LiBe⁶⁺ at a bond length of 4, lowest δ state: a moment bootstrap for the energy, and which identities to add

An electron moves around two fixed nuclei on the z axis: A, of charge 4, at z = −2, and B, of charge 3, at z = 2. Its distances are a from A and b from B. E is the lowest level with angular momentum 2 about the z axis. In atomic units, without the constant Coulomb energy between A and B,
  H = −∇²/2 + V, with V = −4/a − 3/b.
A large variational calculation gives E ≈ −1.604077 (computed), and the continuum for this symmetry starts at 0. The task is to prove a lower bound without a basis set.

Use the prolate spheroidal coordinates λ = (a + b)/4 and μ = (a − b)/4, and let p = λ² − μ², so that λ ≥ 1, −1 ≤ μ ≤ 1 and V = μ/(2p) − 7λ/(2p). The lowest state is unique and has no nodes beyond those that its symmetry forces, so it is χ times a function of λ and μ, where χ = (x + iy)². As ∇²χ = 0, ∇²(χf) = χΔf, where Δf = ∇²f + 2∇χ·∇f/χ. Then
  |∇λ|² = (λ² − 1)/(4p), |∇μ|² = (1 − μ²)/(4p), ∇λ·∇μ = 0, Δλ = 3λ/(2p), Δμ = −3μ/(2p).

Let ψ be the lowest state, ⟨X⟩ the mean of X with weight |ψ|², and g = ∇ ln(ψ/χ). For any function f, ⟨f(H − E)⟩ = 0, which after integrating by parts reads
  ⟨f|g|²/2 + f(V − E) − Δf/4⟩ = 0.
For any vector field Y, integrating by parts gives
  ⟨Y·g + div Y/2⟩ = 0,
where div includes the weight |χ|², so that div(h∇v) = ∇h·∇v + hΔv. Here Y and ∇f must stay bounded near the charges, have no jumps, and grow at most like a power, so that no boundary term is left. The bootstrap keeps a few of these identities, forgets that they come from a wave function, and allows any probability distribution of the configuration and of g that satisfies them. The bound is the lowest energy of any allowed distribution. An identity that this distribution already satisfies can't improve it alone. One that it violates may not either, if other distributions tie with it. To prove a bound, add the identities with multipliers, so that f and Y become sums. Completing the square in g gives
  ⟨f(V − E) − Δf/4 + div Y/2 − |Y|²/(2f)⟩ ≤ 0, provided that f ≥ 0.
So if the function in these brackets is nowhere negative with E₀ in place of E, then (E − E₀)⟨f⟩ ≥ 0, and E ≥ E₀. “Proved” means that this was verified rigorously for all configurations by Bernstein subdivision. Proved bounds are rounded down, and the gaps and their percentages come from the bounds and E as printed. Limits are for ε → 0⁺, and a vanishing probability can still add to a mean that is large there. The distributions are rounded, so they meet even the kept identities only to within about 3% of their terms.

Each round scans a list of 28 simple identities for single additions, taking each f with its matching Y. It also looks for groups, by adding all the identities up to some degree and, if they gain, dropping the least useful in turn. It sets aside additions that gain too little, are numerically doubtful, or would bring more than 6 new identities or 17 in all. Of the rest it keeps the one with the largest estimate of ln(old gap/new gap)/(n + 1), even if another has a better bound. Here n is the number of identities added, and the gap is to the computed E. Any other additions shown are picked afterwards, and only if their bounds are worse and don't nearly tie. The tests on the distributions also come afterwards, and play no part in the choice.

Start with (1) and (2):
  (1) f = 1: ⟨|g|²⟩/2 + ⟨μ/p⟩/2 − 7⟨λ/p⟩/2 − E = 0.
  (2) Y = ∇λ: ⟨∇λ·g⟩ + 3⟨λ/p⟩/4 = 0.
With f = 1 and Y = 5.34∇λ, E ≥ −3.57 is proved, which leaves a gap of 2.0 to the computed E.
The allowed distribution with the lowest energy is about this one (computed), which no wave function has:
  probability 1 at λ = 1/ε + 1, μ = 0 (far away, in the midplane), with g = −5.34∇λ
  probability 3.6ε at λ = 1, μ = ε − 1 (at A), with g = −5.34∇λ

Round 1. Some of the candidate identities, tested on this distribution with E = −3.57:
  (3) Y = μ∇λ: ⟨μ∇λ·g⟩ + 3⟨λμ/p⟩/4 = 0.
    Here the left side is 0 − 1.35 ≈ −1.35.
  (4) Y = μ∇μ: ⟨μ∇μ·g⟩ + ⟨1/p⟩/8 − 7⟨μ²/p⟩/8 = 0.
    Here the left side is 0 + 0.23 − 1.58 ≈ −1.35.
  (5) Y = ∇μ: ⟨∇μ·g⟩ − 3⟨μ/p⟩/4 = 0.
    Here the left side is 0 + 1.35 ≈ 1.35.
  (6) f = μ: ⟨μ|g|²⟩/2 + 3⟨μ/p⟩/8 − 7⟨λμ/p⟩/2 + ⟨μ²/p⟩/2 − E⟨μ⟩ = 0.
    Here the left side is 0 − 0.68 + 6.30 + 0.90 + 0 ≈ 6.52.
  (7) Y = λ∇μ: ⟨λ∇μ·g⟩ − 3⟨λμ/p⟩/4 = 0.
    Here the left side is 0 + 1.35 ≈ 1.35.
Adding identities to those kept so far would give (computed):
  (3): no gain (meaning under about 1% of what is left to gain)
  (4): E ≥ −1.71
  (5): E ≥ −2.72
  (3) and (6): E ≥ −3.29
  (7): E ≥ −2.90
Keep (4). With f = 1 and Y = 3.3∇λ − 3μ∇μ, E ≥ −1.712 is proved, which leaves a gap of 0.11.
The allowed distribution with the lowest energy is about this one (computed), which no wave function has:
  probability 1 at λ = 1.55, μ = −0.57 (2.0 from A), with g = −3.3∇λ − 1.71∇μ

Round 2. Some of the candidate identities, tested on this distribution with E = −1.712:
  (6) as above.
    Here the left side is −0.59 − 0.10 + 1.49 + 0.08 − 0.98 ≈ −0.10.
  (3) as above.
    Here the left side is 0.317 − 0.319 ≈ −0.002.
  (5) as above.
    Here the left side is −0.139 + 0.206 ≈ 0.067.
  (8) f = λ: ⟨λ|g|²⟩/2 − 3⟨λ/p⟩/8 − 7⟨λ²/p⟩/2 + ⟨λμ/p⟩/2 − E⟨λ⟩ = 0.
    Here the left side is 1.61 − 0.28 − 4.05 − 0.21 + 2.65 ≈ −0.28.
  (9) Y = λ∇λ: ⟨λ∇λ·g⟩ + 7⟨λ²/p⟩/8 − ⟨1/p⟩/8 = 0.
    Here the left side is −0.86 + 1.01 − 0.06 ≈ 0.09.
Adding identities to those kept so far would give (computed):
  (3) and (6): E ≥ −1.663
  (5): E ≥ −1.649
  (8) and (9): E ≥ −1.702
Keep (5). With f = 1 and Y = 3.23∇λ + (0.9 − 1.82μ)∇μ, E ≥ −1.65 is proved, which leaves a gap of 0.046.
The allowed distribution with the lowest energy is about this one (computed), which no wave function has:
  probability 0.95 at λ = 1.57, μ = −0.53 (2.1 from A), with g = −3.23∇λ − 1.86∇μ
  probability 0.05 at λ = 1.57, μ = 1 (on the axis, 1.1 from B), with g = −3.23∇λ + 0.92∇μ

Round 3. Some of the candidate identities, tested on this distribution with E = −1.65:
  (7) as above.
    Here the left side is −0.228 + 0.231 ≈ 0.003.
  (6) as above.
    Here the left side is −0.45 − 0.07 + 1.08 + 0.08 − 0.75 ≈ −0.11.
  (3) as above.
    Here the left side is 0.232 − 0.231 ≈ 0.001.
  (10) f = λμ²: ⟨λμ²|g|²⟩/2 − ⟨λ/p⟩/8 + ⟨λμ²/p⟩/2 − 7⟨λ²μ²/p⟩/2 + ⟨λμ³/p⟩/2 − E⟨λμ²⟩ = 0.
    Here the left side is 0.53 − 0.09 + 0.12 − 1.35 − 0.02 + 0.82 ≈ 0.01.
  (11) Y = λμ²∇λ: ⟨λμ²∇λ·g⟩ + 7⟨λ²μ²/p⟩/8 − ⟨μ²/p⟩/8 = 0.
    Here the left side is −0.290 + 0.337 − 0.020 ≈ 0.027.
  (12) Y = μ²∇μ: ⟨μ²∇μ·g⟩ + ⟨μ/p⟩/4 − ⟨μ³/p⟩ = 0.
    Here the left side is −0.0409 − 0.0491 + 0.0306 ≈ −0.0594.
Adding identities to those kept so far would give (computed):
  (7): no gain
  (3) and (6): E ≥ −1.627
  (10) and (11): E ≥ −1.633
  (12): E ≥ −1.622
Keep (12). With f = 1 and Y = 3.2∇λ + (1.1 − 1.852μ − 0.65μ²)∇μ, E ≥ −1.6221 is proved, which leaves a gap of 0.018.
The allowed distribution with the lowest energy is about this one (computed), which no wave function has:
  probability 0.791 at λ = 1.57, μ = −0.45 (2.2 from A), with g = −3.2∇λ − 1.8∇μ
  probability 0.14 at λ = 1.58, μ = 0.5 (2.2 from B), with g = −3.2∇λ − 0.012∇μ
  probability 0.069 at λ = 1.6, μ = −1 (on the axis, 1.2 from A), with g = −3.2∇λ − 2.3∇μ

Round 4. Some of the candidate identities, tested on this distribution with E = −1.6221:
  (3) as above.
    Here the left side is 0.202 − 0.201 ≈ 0.001.
  (8) as above.
    Here the left side is 1.54 − 0.27 − 3.96 − 0.13 + 2.55 ≈ −0.27.
  (7) as above.
    Here the left side is −0.197 + 0.201 ≈ 0.004.
  (9) as above.
    Here the left side is −0.849 + 0.989 − 0.057 ≈ 0.083.
  (13) f = λ²: ⟨λ²|g|²⟩/2 + ⟨1/p⟩/8 − 7⟨λ²/p⟩/8 − 7⟨λ³/p⟩/2 + ⟨λ²μ/p⟩/2 − E⟨λ²⟩ = 0.
    Here the left side is 2.42 + 0.06 − 0.99 − 6.23 − 0.21 + 4.02 ≈ −0.93.
  (14) Y = λ²∇λ: ⟨λ²∇λ·g⟩ + ⟨λ³/p⟩ − ⟨λ/p⟩/4 = 0.
    Here the left side is −1.34 + 1.78 − 0.18 ≈ 0.26.
Adding identities to those kept so far would give (computed):
  (3): no gain
  (8) and (9): E ≥ −1.6198
  (3), (7), (8) and (9): E ≥ −1.6133
  (13) and (14): no gain
  (7): no gain
Keep (3), (7), (8) and (9). Leaving one of them out would give, for example (computed):
  (3), (7) and (8) alone: no gain
  (3), (8) and (9) alone: E ≥ −1.6192
With f = 1 + 0.696λ and Y = (2.942 + 2.5λ − 0.38μ)∇λ + (−1.13 + 2.2λ − 3.862μ − 1.36μ²)∇μ, E ≥ −1.6135 is proved, which leaves a gap of 0.0094.
The allowed distribution with the lowest energy is about this one (computed), which no wave function has:
  probability 0.768 at λ = 1.5, μ = −0.43 (2.1 from A), with g = −3.35∇λ − 1.75∇μ
  probability 0.14 at λ = 1.69, μ = 0.55 (2.3 from B), with g = −3.2∇λ − 0.024∇μ
  probability 0.047 at λ = 1.9, μ = −1 (on the axis, 1.8 from A), with g = −3.48∇λ − 2.39∇μ
  probability 0.045 at λ = 2.2, μ = −1 (on the axis, 2.4 from A), with g = −3.49∇λ − 2.45∇μ
  probability 0.058ε at λ = 1/ε + 1, μ = 0 (far away, in the midplane), with g = −3.59∇λ − 3.16∇μ
  probability 0.038ε at λ = 1, μ = ε − 1 (at A), with g = −3.43∇λ − 2.11∇μ

Round 5. Some of the candidate identities, tested on this distribution with E = −1.6135:
  (13) as above.
    Here the left side tends to +∞.
  (14) as above.
    Here the left side tends to −∞.
  (6) as above.
    Here the left side is −0.398 − 0.067 + 0.938 + 0.067 − 0.557 ≈ −0.017.
  (15) Y = λμ∇μ: ⟨λμ∇μ·g⟩ + ⟨λ/p⟩/8 − 7⟨λμ²/p⟩/8 = 0.
    Here the left side is 0.085 + 0.091 − 0.184 ≈ −0.008.
Adding identities to those kept so far would give (computed):
  (13) and (14): E ≥ −1.6073
  (6): E ≥ −1.6123
  (15): E ≥ −1.6112
Keep (13) and (14). Leaving one of them out would give, for example (computed):
  (13) alone: E ≥ −1.6076
With f = 1 − 0.041λ + 0.011λ² and Y = (2.7256 + 0.27λ + 0.001μ − 0.036λ²)∇λ + (1.07 − 0.01λ − 1.762μ − 0.61μ²)∇μ, E ≥ −1.6075 is proved, which leaves a gap of 0.0034.
The allowed distribution with the lowest energy is about this one (computed), which no wave function has:
  probability 0.52 at λ = 1.41, μ = −0.44 (1.9 from A), with g = −3.15∇λ − 1.78∇μ
  probability 0.26 at λ = 2.08, μ = −0.44 (3.3 from A), with g = −3.25∇λ − 1.77∇μ
  probability 0.083 at λ = 1.4, μ = 0.5 (1.8 from B), with g = −3.15∇λ − 0.023∇μ
  probability 0.064 at λ = 2.1, μ = 0.5 (3.2 from B), with g = −3.26∇λ − 0.016∇μ
  probability 0.057 at λ = 2.25, μ = −1 (on the axis, 2.5 from A), with g = −3.27∇λ − 2.28∇μ
  probability 0.016 at λ = 1.24, μ = −1 (on the axis, 0.48 from A), with g = −3.11∇λ − 2.29∇μ

Round 6. Some of the candidate identities, tested on this distribution with E = −1.6075:
  (16) f = μ²: ⟨μ²|g|²⟩/2 − ⟨1/p⟩/8 + 7⟨μ²/p⟩/8 − 7⟨λμ²/p⟩/2 + ⟨μ³/p⟩/2 − E⟨μ²⟩ = 0.
    Here the left side is 0.271 − 0.058 + 0.112 − 0.693 − 0.033 + 0.419 ≈ 0.018.
  (17) Y = μ³∇μ: ⟨μ³∇μ·g⟩ + 3⟨μ²/p⟩/8 − 9⟨μ⁴/p⟩/8 = 0.
    Here the left side is 0.0107 + 0.0480 − 0.0686 ≈ −0.0099.
  (18) Y = λμ∇λ: ⟨λμ∇λ·g⟩ + 7⟨λ²μ/p⟩/8 − ⟨μ/p⟩/8 = 0.
    Here the left side is 0.345 − 0.357 + 0.021 ≈ 0.009.
  (19) Y = μ²∇λ: ⟨μ²∇λ·g⟩ + 3⟨λμ²/p⟩/4 = 0.
    Here the left side is −0.155 + 0.148 ≈ −0.007.
  (20) f = λ²μ: ⟨λ²μ|g|²⟩/2 + ⟨μ/p⟩/8 − ⟨λ²μ/p⟩/2 − 7⟨λ³μ/p⟩/2 + ⟨λ²μ²/p⟩/2 − E⟨λ²μ⟩ = 0.
    Here the left side is −1.16 − 0.02 + 0.20 + 2.40 + 0.16 − 1.67 ≈ −0.09.
  (21) Y = λ²μ∇λ: ⟨λ²μ∇λ·g⟩ + ⟨λ³μ/p⟩ − ⟨λμ/p⟩/4 = 0.
    Here the left side is 0.646 − 0.685 + 0.064 ≈ 0.025.
  (6) as above.
    Here the left side is −0.359 − 0.063 + 0.895 + 0.064 − 0.551 ≈ −0.014.
Adding identities to those kept so far would give (computed):
  (18): no gain
  (16), (17) and (19): E ≥ −1.6057
  (20) and (21): no gain
  (6): E ≥ −1.6070
Keep (16), (17) and (19). Leaving one of them out would give, for example (computed):
  (16) and (17) alone: E ≥ −1.6066
  (16) and (19) alone: E ≥ −1.6072
With f = 1 − 0.067λ + 0.02λ² + 0.2μ² and Y = (2.6861 + 0.21λ − 0.0054μ − 0.009λ² + 0.65μ²)∇λ + (0.994 + 0.03λ − 1.568μ − 0.48μ² − 0.3μ³)∇μ, E ≥ −1.60577 is proved, which leaves a gap of 0.0017.
One more round was tried, but did not end in a better proved bound.

With 14 identities, the gap is 0.086% of the first one, and 0.11% of the binding energy.